22 + 2 unequal charges on the sphere S² with the Yukawa repulsion exp(−2r)/r

24 classical particles lie on the unit sphere in ℝ³: 22 of kind A with charge q = 1 and 2 of kind B with charge q = 2. A pair at chord distance r has the energy qq′ times exp(−2r)/r. Enclose the lowest total energy E₀.

Bounds are rounded outwards (lower ones down, upper ones up). Unless stated otherwise, gaps come from the printed bounds.

Write exp(−2r)/r as f(t), with t = x·y = 1 − r²/2. The zonal polynomials of S² are P₁ = t, P₂ = (3t² − 1)/2, P₃ = (5t³ − 3t)/2, P₄ = (35t⁴ − 30t² + 3)/8, … By the addition theorem, Σ_ij z_i z_j P_k(t_ij) ≥ 0 for any weights z.

First take z = q. Then any h = Σ c_k P_k ≤ f with c₁, c₂, … ≥ 0 gives E₀ ≥ [676c₀ − 30h(1)]/2, as Σq = 26 and Σq² = 30. That is the Delsarte–Yudin problem for M = 338/15 ≈ 22.533 equal particles. If their low multipoles vanished, a particle's partners would have Σ t^j = M⟨t^j⟩ − 1, with the uniform average ⟨t^j⟩, that is −1, 6.5111, −1, 3.5067, −1, 2.219, … The best h of degree m touches f at the nodes t of their Gauss or Radau rule, with weights w, and proves 15 Σ w f. The table skips some m, and uses the unrounded t and w.
m | t (w) | f(t) | lower bound
1 | −0.046 (21.53) | 0.03829 | 12.3
2 | −1 (5.34), 0.268 (16.19) | 0.009158, 0.07357 | 18.5
3 | −0.602 (10.62), 0.494 (10.91) | 0.01558, 0.1329 | 24.24
4 | −1 (2.33), −0.338 (10.8), 0.592 (8.4) | 0.009158, 0.02321, 0.1820 | 27.02
5 | −0.795 (5.7), −0.085 (9.27), 0.658 (6.56) | 0.01193, 0.03568, 0.2312 | 28.74
7 | −0.904 (2.77), −0.506 (6.02), 0.105 (7.27), 0.693 (5.47) | 0.01034, 0.01791, 0.05145, 0.2661 | 29.487

A single h touches f at the same t for all pairs, whatever their charges. Instead give pairs of the kinds a and b their own h_ab = c_ab + Σ G_k[a, b] P_k ≤ f. If the matrices G_k are positive semidefinite, each multipole term T_k = ½ Σ_ij q_i q_j G_k[a_i, a_j] P_k(t_ij) is nonnegative, and E is a constant plus Σ_pairs qq′(f − h_ab) + Σ T_k. A certificate of degree 4, checked in interval arithmetic, is
h_AA = 0.11025 + 0.2195 P₁ + 0.19 P₂ + 0.12 P₃ + 0.0484 P₄
h_AB = 0.10535 + 0.1977 P₁ + 0.1615 P₂ + 0.0914 P₃ + 0.0314 P₄
h_BB = 0.09915 + 0.1781 P₁ + 0.1374 P₂ + 0.0697 P₃ + 0.0204 P₄
The G_k pass an exact positivity test, with determinants 7.7×10⁻⁶, 2.4×10⁻⁵, 1.0×10⁻⁵, 1.4×10⁻⁶. The constant is qq′c_ab for each pair, less ½q² Σ_k G_k[a, a] for each particle:
E₀ ≥ 231 × 0.11025 + 88 × 0.10535 + 4 × 0.09915 − 11 × 0.5779 − 4 × 0.4056 = 27.15585.

Semidefinite programs give the best certificates. The middle columns are the dual optimum's nearest shell with at least 0.05 partners, as t (partners), and are uncertified.
degree | A around A | A around B | B around B | lower bound | seconds
1 | −0.035 (21) | −0.073 (22) | −0.113 (1) | 12.3 | 0.05
2 | 0.284 (15.85) | 0.23 (16.14) | 0.173 (1) | 18.6 | 0.07
4 | 0.614 (8.22) | 0.535 (8.27) | 0.447 (0.79) | 27.18 | 0.1
6 | 0.715 (5.33) | 0.604 (7.01) | 0.478 (0.15) | 29.704 | 0.2
8 | 0.725 (4.93) | 0.638 (6.25) | −0.703 (0.55) | 29.966 | 0.2
13 | 0.728 (4.82) | 0.632 (6.39) | −0.679 (0.53) | 29.986 | 0.4
22 | 0.728 (4.81) | 0.633 (6.37) | −0.683 (0.5) | 29.987 | 0.9

The best of 800 numerical descents (point group C2) has its nearest pairs in these ranges (up to four in a row).
pairs | t (partners) | energy of all such pairs
A around A | 0.76 to 0.68 (4.55), 0.6 to 0.56 (0.45), 0.47 to 0.41 (0.45), 0.32 to 0.03 (6.09) | 23.183
A around B | 0.66 to 0.61 (5), 0.18 to 0.17 (2), 0.1 (1), 0.03 to −0.07 (4) | 6.373
B around B | 0.51 (1) | 0.559
So 29.987 ≤ E₀ ≤ 30.115. Relative to the upper bound, the gap is 2.1% with a single h of degree 7, and with matrices 59% at degree 1, 38% at 2, 9.7% at 4, 1.4% at 6, 0.49% at 8, 0.43% at 13 and 0.43% at 22.

From unrounded values, the last gap comes from f − h on AA pairs (42%), T₈ (16%), f − h on AB pairs (11%), T₄ (7%) and other terms, each no larger (24% in all). In the degree-22 certificate, the top eigenvectors of G₁, G₂, …, times the charges, weight a B 1.72, 1.59, 1.42, 1.19, 0.89, 0.48, −0.1 times as much as an A, against the charge ratio 2.